Weighted Anderson clusters for a spin-½ Heisenberg strip with three sites and one pentagon per cell

Each cell n ∈ ℤ has spins aₙ, bₙ and cₙ of length ½ (ħ = 1), and

H = Σₙ [aₙ·cₙ + bₙ·aₙ₊₁ + 0.5 aₙ·aₙ₊₁ + cₙ·bₙ₊₁].

Bound the ground-state energy per cell, e, by sharing each coupling among its copies in a finite cluster, equally and then optimally.

Gaps come from the printed, rounded bounds.

If the translates of K add up to H, then e is at least K's lowest level. All bounds are verified and rounded outwards. On the consecutive sites a₁, b₁, c₁, a₂, b₂ (written a₁…b₂), equal shares give

K = a₁·c₁ + b₁·a₂ + (1/2) a₁·a₂ + c₁·b₂.

The sectors of K begin at −1.7893 for total spin ½ (5 multiplets), −0.703 for 3/2 (4) and 0.875 for 5/2 (1). So e ≥ −1.790.

On a₁…c₃, equal shares give

K = (1/3) (a₁·c₁ + a₂·c₂ + a₃·c₃) + (1/2) (b₁·a₂ + b₂·a₃ + c₁·b₂ + c₂·b₃) + (1/4) (a₁·a₂ + a₂·a₃).

The sectors of K begin at −1.5782 for total spin ½ (42 multiplets), −1.249 for 3/2 (48), −0.831 for 5/2 (27), −0.059 for 7/2 (8) and 0.875 for 9/2 (1). So e ≥ −1.579.

The lowest multiplet has ⟨a₁·c₁⟩ = −0.46, ⟨a₂·c₂⟩ = −0.15 and ⟨a₃·c₃⟩ = −0.54; ⟨b₁·a₂⟩ = −0.69 and ⟨b₂·a₃⟩ = −0.41; ⟨a₁·a₂⟩ = −0.13 and ⟨a₂·a₃⟩ = −0.06; ⟨c₁·b₂⟩ = −0.46 and ⟨c₂·b₃⟩ = −0.72. To first order, moving part of a positive coupling to a copy with a higher mean raises the level, though the joint optimum need not follow this for every copy. Optimizing and rounding gives

K = 0.55 a₁·c₁ + 0.45 a₃·c₃ + b₂·a₃ + 0.15 a₁·a₂ + 0.35 a₂·a₃ + c₁·b₂.

The sectors of K begin at −1.4392 for total spin ½, −1.4392 for 3/2, −1.4392 for 5/2, −0.783 for 7/2 and 0.875 for 9/2. So e ≥ −1.440. These shares leave b₁, c₂ and b₃ out altogether. This cluster's −1.433 in the table below uses the shares before rounding.

Matrix-product states of bond dimension χ give e ≤ −0.996 (χ = 2), −1.294 (χ = 4), −1.319 (χ = 8), −1.337 (χ = 16) and −1.341 (χ = 32 to 48). For 12 of the 27 clusters tried, picked by their results, the table has the lower bound with equal shares, that level's total spin, and the bound with optimized shares. A gap is the distance to −1.341 as a fraction of |e| ≈ 1.341.

cluster | spins | states | equal shares | total spin | gap | optimized | gap | time
a₁…b₂ | 5 | 32 | −1.790 | ½ | 33% | −1.790 | 33% | 0.01 s
a₁…c₂ | 6 | 64 | −1.692 | 1 | 26% | −1.691 | 26% | 0.01 s
a₁…a₃ | 7 | 128 | −1.506 | ½ | 12% | −1.506 | 12% | 0.02 s
a₁…b₃ | 8 | 256 | −1.630 | 0 | 22% | −1.506 | 12% | 0.05 s
a₁…c₃ | 9 | 512 | −1.579 | ½ | 18% | −1.433 | 6.9% | 0.1 s
a₁…a₄ | 10 | 1024 | −1.478 | 1 | 10% | −1.422 | 6.0% | 0.1 s
a₁…b₄ | 11 | 2048 | −1.495 | ½ | 11% | −1.418 | 5.7% | 0.1 s
b₁…c₄ | 11 | 2048 | −1.512 | ½ | 13% | −1.424 | 6.2% | 0.1 s
c₁…a₅ | 11 | 2048 | −1.495 | ½ | 11% | −1.418 | 5.7% | 0.1 s
a₁…c₄ | 12 | 4096 | −1.532 | 0 | 14% | −1.417 | 5.7% | 0.4 s
a₁…a₅ | 13 | 8192 | −1.467 | ½ | 9.4% | −1.390 | 3.7% | 0.6 s
a₁…b₅ | 14 | 16384 | −1.445 | 0 | 7.8% | −1.385 | 3.3% | 1 s

So −1.385 ≤ e ≤ −1.341. The lower bound comes from the row a₁…b₅, by a separate certificate that is not printed. Optimized, a₁…c₃ already beats the −1.445 of 14 spins with equal shares. On a₁…b₄ optimizing gains 0.077. With the rest kept equal, reweighting aₙ·cₙ, bₙ·aₙ₊₁ and cₙ·bₙ₊₁ alone recovers 83% of the unrounded gain; aₙ·aₙ₊₁ alone, 7% (separate gains need not add up).

On a₁…b₅, the rounded shares below, listed from left to right, prove e ≥ −1.386. This cluster's −1.385 in the table above uses the shares before rounding. At the optimum, some state of the lowest level gives all copies of a term one mean. The means are uncertified.

term | copies' means at equal shares | new shares | common mean at the optimum | trial state
aₙ·cₙ | −0.67, −0.31, −0.33, −0.32 | 0.12, 0.24, 0.43, 0.21 | −0.446 | −0.435
bₙ·aₙ₊₁ | −0.63, −0.57, −0.40, −0.44 | 0.09, 0.45, 0.33, 0.13 | −0.455 | −0.435
aₙ·aₙ₊₁ | −0.02, −0.09, 0.05, −0.37 | 0.06, 0.17, 0.2, 0.07 | −0.067 | −0.057
cₙ·bₙ₊₁ | −0.26, −0.51, −0.49, −0.63 | 0.3, 0.32, 0.3, 0.08 | −0.450 | −0.443

Periodic rings have the uncertified energies per cell −1.3253 for 3 cells (above [−1.385, −1.341]), −1.4082 for 4 (below) and −1.3038 for 5 (above).

With coupling J on aₙ·cₙ, bₙ·aₙ₊₁ and cₙ·bₙ₊₁, the cluster a₁…c₃ has these rounded best shares. The upper bounds use χ ≤ 16.

J | equal-share bound | shares of aₙ·cₙ | bₙ·aₙ₊₁ | aₙ·aₙ₊₁ | cₙ·bₙ₊₁ | e ≥ | e ≤
0.25 | −0.513 | 0.25, 0, 0 | 0, 0.25 | 0.25, 0.25 | 0.25, 0 | −0.468 | −0.429
0.5 | −0.834 | 0.3, 0.1, 0.1 | 0.1, 0.4 | 0.2, 0.3 | 0.5, 0 | −0.761 | −0.695
1.5 | −2.349 | 0.8, 0, 0.7 | 0, 1.5 | 0.15, 0.35 | 1.5, 0 | −2.127 | −1.994
2 | −3.123 | 1, 0, 1 | 0, 2 | 0.15, 0.35 | 2, 0 | −2.818 | −2.654